Weighted clusters for the transverse-field Ising antiferromagnet on the star lattice with centred dodecagons, J = (1, 1, 1), h = 1.5

Spins 1/2 with Pauli matrices X, Y, Z sit on the infinite star lattice with centred dodecagons. Its 2D cell has seven sites (A, B1 to B6), and B5(1,−1) is B5 shifted by (1,−1) cells. Each cell's 21 bonds form three symmetry classes:
class 1, J₁ = 1: B1–B2, B1–B3, B2–B3, B4–B5, B4–B6, B5–B6 (making triangles)
class 2, J₂ = 1: B1–B5(1,−1), B2–B4, B3–B6(1,0) (making dimers)
class 3, J₃ = 1: A–B1(0,1), A–B1(−1,1), A–B2, A–B2(0,1), A–B3, A–B3(−1,1), A–B4, A–B4(0,1), A–B5, A–B5(1,0), A–B6(1,0), A–B6(0,1) (spokes, making a connected net)
H = Σ J ZᵢZⱼ − h Σ Xᵢ counts each bond once, with h = 1.5. Bound the ground-state energy per site, e.

Bounds are rounded outwards (lower ones down, upper ones up), and a tiny safety margin can shift even round values. Gaps and percentages come from the printed numbers.

Let z₁, z₂, z₃ be the means of ⟨ZZ⟩ over each class and x(A), x(B) those of ⟨X⟩ over each letter's sites. Then e = (6/7)z₁ + (3/7)z₂ + (12/7)z₃ − (3/14)x(A) − (9/7)x(B). A site's X term anticommutes with its half of its bonds, of norm 6 at an A site and 2.5 at a B site. Their squares add, so e ≥ −(1/7)√(1.5² + 6²) − (6/7)√(1.5² + 2.5²) ≥ −3.3826.

Any state bounds e from above. These repeat a unit along the given cell vectors, perhaps with commuting or disjoint gates on top, so that interval arithmetic can evaluate them on the infinite lattice.
optimized unit | repeated by | e ≤
seven unentangled spins | (1,0) (0,1) | −1.6913
seven spins with 21 commuting gates exp(−iθSᶻSᶻ), one a bond, in local axes | (1,0) (0,1) | −1.8075
one 15-site and one 13-site cluster | (2,−4) (1,0) | −1.7914
one 15-site and one 13-site cluster joined by five 4-site and one 3-site gate | (2,−4) (1,0) | −1.8214

For Anderson's cluster bound, spread one cell's total couplings, 6 for z₁, 3 for z₂, 12 for z₃, −1.5 for x(A) and −9 for x(B), over the matching terms in a cluster, to make an operator W. Averaged over its symmetry copies, ⟨W⟩ = 7e in the ground state, so e ≥ λ/7 for its lowest eigenvalue λ. The weights can be tuned, and other terms added with weights that cancel over equivalent places, since neither changes that average. These are five of 38 clusters tried with tuned weights, each the best trade-off of bound and simplicity in its size range, except IV, picked as a weaker contrast:
I, B1 with its five neighbours: B1, B5(1,−1), B2, B3, A(0,−1), A(1,−1)
II, a class-2 bond with its six neighbours: B1, B5(1,−1), A(0,−1), A(1,−1), B2, B3, B4(1,−1), B6(1,−1)
III, B1 with its five neighbours and five further sites: B1, B5(1,−1), B2, B3, A, A(0,−1), A(1,−1), B4, B6(1,0), B4(1,−1), B6(1,−1)
IV, a class-1 bond with its six neighbours and three further sites: B1, B2, B3, A(0,−1), B6(1,0), A, A(1,−1), B4, B5(1,−1), B3(1,−1), B3(−1,1)
V, a class-1 triangle with its six neighbours and four further sites: B1, B2, B3, A(1,−1), B4, A, A(0,−1), B6(1,0), B5(1,−1), B5(1,0), B6(1,−1), B4(1,0), B4(1,−1)

The table has certified lower bounds on e, with the number of free weights in brackets. The gap is from a row's best bound to the best trial state's energy, relative to that energy's magnitude, 1.8214.
cluster | sites | bonds by class | equal weights | tuned weights | added pair terms | added three-site terms | gap | seconds
I | 6 | 3+1+6 | −2.0182 | −1.9451 (5) | −1.9407 (11) | −1.9389 (29) | 6.5% | 0.1
II | 8 | 6+1+8 | −2.0917 | −1.9171 (3) | −1.9161 (7) | −1.9128 (18) | 5.0% | 0.5
III | 11 | 6+3+14 | −1.9549 | −1.8915 (15) | −1.8884 (59) | not run | 3.7% | 6
IV | 11 | 3+3+14 | −2.0547 | −1.9037 (13) | −1.8957 (47) | not run | 4.1% | 7
V | 13 | 9+3+16 | −1.9514 | −1.8853 (18) | not run | not run | 3.5% | 11
On V, tuned weights close 51% of the gap from −1.9514.

Number the sites of IV from 1 to 11. Each row's terms share its weight evenly.
for | terms | equal weight | mean in a ground state of that W | tuned weight
z₁ | 1–2 | 2 | −0.286 | 2
z₁ | 1–3, 2–3 | 4 | −0.280 | 4
z₂ | 1–9, 2–8 | 2 | −0.083 | 2.01
z₂ | 3–5 | 1 | −0.063 | 0.99
z₃ | 1–4, 2–4 | 12/7 | −0.160 | 3.23
z₃ | 1–7, 2–6 | 12/7 | −0.155 | 3.25
z₃ | 3–6, 3–7 | 12/7 | −0.178 | 3.24
z₃ | 4–8, 4–9 | 12/7 | −0.564 | 0.74
z₃ | 5–6, 5–7 | 12/7 | −0.579 | 0.72
z₃ | 6–8, 7–9 | 12/7 | −0.576 | 0.74
z₃ | 6–11, 7–10 | 12/7 | −0.538 | 0.08
x(A) | 4 | −0.5 | 0.572 | −0.48
x(A) | 6, 7 | −1 | 0.489 | −1.02
x(B) | 1, 2 | −2.25 | 0.786 | −5.79
x(B) | 3 | −1.125 | 0.783 | −2.89
x(B) | 5 | −1.125 | 0.721 | −0.09
x(B) | 8, 9 | −2.25 | 0.722 | −0.22
x(B) | 10, 11 | −2.25 | 0.838 | −0.01
Equal weights let z₃ be −0.579 on 5–6 but −0.155 on the equivalent 1–7. Tuning gives these two terms the weights 0.36 and 1.6, and both means become −0.266 in a mixture of the tuned W's lowest states. With these rounded weights, interval Cholesky factorization proves W ≥ −13.3258, so e ≥ −1.9037.

That optimum still tells apart operators that the lattice makes equivalent. Added terms equalize the set below, the best of up to four tried, using six of the 34 further free weights.
added terms | mean beforehand | weight
Y₁Y₄, Y₂Y₄ | 0.241 | 0.38
Y₂Y₆, Y₁Y₇ | 0.241 | 0.12
Y₃Y₆, Y₃Y₇ | 0.240 | 0.25
Y₄Y₈, Y₄Y₉ | 0.142 | −0.06
Y₅Y₆, Y₅Y₇ | 0.135 | −0.33
Y₆Y₈, Y₇Y₉ | 0.135 | −0.06
Y₆Y₁₁, Y₇Y₁₀ | 0.061 | −0.3
The 18 earlier weights are now 1.92, 4.08, 1.78, 1.22, 2.98, 3.18, 3.64, 0.49, 0.94, 0.74, 0.03, −0.19, −1.31, −5.25, −3.25, −0.45, −0.05, 0. With this rounding, W ≥ −13.2733, so e ≥ −1.8962, a gain of 0.0075. The table's −1.8957 comes from a separate certificate, with all 47 free weights tuned to seven decimals.

The best lower bound is the table's entry for V with tuned weights, whose certificate isn't printed. So −1.8853 ≤ e ≤ −1.8214, which is 0.1301 to 0.1940 below the unentangled state's −1.6913.
uncertified mean | optimum of cluster V | best trial state | difference × coefficient in e
z₁ | −0.1687 | −0.0694 | 0.0851
z₂ | −0.1626 | −0.1121 | 0.0216
z₃ | −0.2500 | −0.2940 | −0.0754
x(A) | 0.7429 | 0.4588 | 0.0609
x(B) | 0.8424 | 0.8645 | −0.0284
The last column adds up to 0.0638, which differs from cluster V's gap of 0.0639 owing to rounding.

Retuning cluster III, without added terms, at other values of h gives these bounds, beside some of its uncertified means:
h | e ≥ | x(A) | x(B)
0 | −1.0001 | −0.003 | 0.00
0.5 | −1.1730 | 0.50 | 0.56
1 | −1.4997 | 0.64 | 0.75
2 | −2.3204 | 0.83 | 0.89
2.5 | −2.7712 | 0.88 | 0.92
3.5 | −3.7081 | 0.93 | 0.96
Used as a trial state at another h, the original ground state has energy e + (−(1/7)x(A) − (6/7)x(B))(h − 1.5), which can't be below that row's bound. Since e ≤ −1.8214, h = 3.5 gives (1/7)x(A) + (6/7)x(B) ≤ (−3.7081 + 1.8214)/(−2) ≤ 0.944 and h = 0.5 gives (1/7)x(A) + (6/7)x(B) ≥ (−1.1730 + 1.8214)/1 ≥ 0.648.